Stark shift of fluoro(vinyl)silane at 3 kV/cm

Treat fluoro(vinyl)silane (SMILES C=C[SiH2]F), with the dihedral F–Si–C–C near 115°, as a rigid rotor with principal axes a, b and c, ignoring nuclear spin and any torsion or inversion (whose tunnelling can average away a component of a real dipole). Its calculated dipole (B3LYP/def2-SVPD) is 1.94 D along the a axis, 0.71 D along the b axis and 0.21 D along the c axis. With no angular momentum about the field, a state is a function of the field's direction n = (x, y, z) in the frame (a, b, c). In GHz, with its rounded rotational constants, a coupling of 0.5034 per D·kV/cm and L = −i n×∇ on the unit sphere,

H = 15.8 L_x² + 3.14 L_y² + 2.96 L_z² − 2.93x − 1.07y − 0.32z.

Bound its lowest eigenvalue E, and how well 3 kV/cm orients the dipole. All claims are about this model, not about experiment.

Bounds, including derived ones and any figure marked "at least", are rounded outwards (lower ones down, upper ones up), and the field term's minimum is rounded down. Gaps and percentages come from the printed bounds.

The field term alone gives E ≥ −3.13564. To use the kinetic energy, take Barta's bound E ≥ min Hψ/ψ with ψ = exp(k·n). The linear part of this local energy is (6.1k_x − 2.93)x + (18.76k_y − 1.07)y + (18.94k_z − 0.32)z, and the rest is −15.8(n×k)_x² − 3.14(n×k)_y² − 2.96(n×k)_z². Cancelling the linear part, with k ≈ (0.48, 0.057, 0.0169), proves E ≥ −0.779. The better choice k = (0.41, 0.054, 0.016) has

Hψ/ψ ≈ −0.429x − 0.057y − 0.017z − 0.0094x² + 0.1311xy + 0.0412xz − 0.5016y² + 0.0273yz − 0.5739z².

Add 0.577(x² + y² + z² − 1), which is zero, and complete the squares:

0.5676(x + 0.1155y + 0.03629z − 0.3779)² + 0.06781(y + 0.1662z − 0.05475)² + 0.0004717(z − 0.1655)² − 0.6583.

Done in exact fractions, this gives E ≥ −0.659.

From above, k = (0.454, 0.056, 0.017) has |⟨n⟩| = coth 2|k| − 1/(2|k|) = 0.289375, with |k| = 0.457756, and energy (0.289375/0.457756)(3.05·0.454² + 9.38·0.056² + 9.47·0.017² − 2.93·0.454 − 1.07·0.056 − 0.32·0.017). Hence E ≤ −0.4644.

For a convergent ladder, keep the spherical harmonics up to J, and within the rest replace the field term by its minimum, about −3.13564. That lowers H and leaves only shell J + 1 coupled; higher shells lie above 2.96(J + 2)(J + 3) − 3.13564. At J = 0 the coupled levels solve E = −2.93²/[3(2.964 − E)] − 1.07²/[3(15.624 − E)] − 0.32²/[3(15.804 − E)], and the bound is the least of all these.

J | lower | Ritz (upper) | gap/|E| | time
0 | −0.79 | 0 | 169% | 4 ms
1 | −0.4679 | −0.4579 | 2.1% | 5 ms
2 | −0.466275 | −0.466245 | 0.0064% | 5 ms
3 | −0.46627268 | −0.46627264 | 8.6×10⁻⁶% | 8 ms

So the exponentials miss E by 41% from below and 0.40% from above, and the ladder passes them at J = 1 and J = 2. Second-order perturbation theory, −(2.93²/6.1 + 1.07²/18.76 + 0.32²/18.94)/3 = −0.4913, is too low by at least 0.024. Harmonic libration about the field, with quanta 4.318 and 5.449, gives half their sum less 3.13564, or 1.7479, too high by at least 2.2. Taken alone, the dipole along a gives [−0.44553, −0.44552], the dipole along b gives [−0.020330, −0.020329] and the dipole along c gives [−0.0018021, −0.0018020]; their sum is too low by at least 0.0013.

E is concave in the field, and its slope against the relative field is −√(2.93² + 1.07² + 0.32²)⟨cos⟩, for the angle between dipole and field. At 2.97 and 3.03 kV/cm it is at least −0.45743 and −0.475189, against at most −0.466272 midway. So (−0.45743 + 0.466272)/0.01 ≤ √(2.93² + 1.07² + 0.32²)⟨cos⟩ ≤ (−0.466272 + 0.475189)/0.01, and for fluoro(vinyl)silane ⟨cos⟩ lies in [0.2819, 0.2844]. The last Ritz state has ⟨n⟩ = (0.289, 0.036, 0.011), uncertified, for a dipole along (0.934, 0.341, 0.102). The next eigenvalue of this H, 6.1 above E without a field, lies in [6.345320, 6.345322] by the last row's matrices, which is 6.81159 to 6.81160 above it.

Gaps and ratios use the printed bounds unless stated. Intermediate decimals and uncertified values are each rounded from full precision, but the libration estimate uses the printed ones. The comparisons with E use the table's best bounds, which are tighter than the worked exponentials'.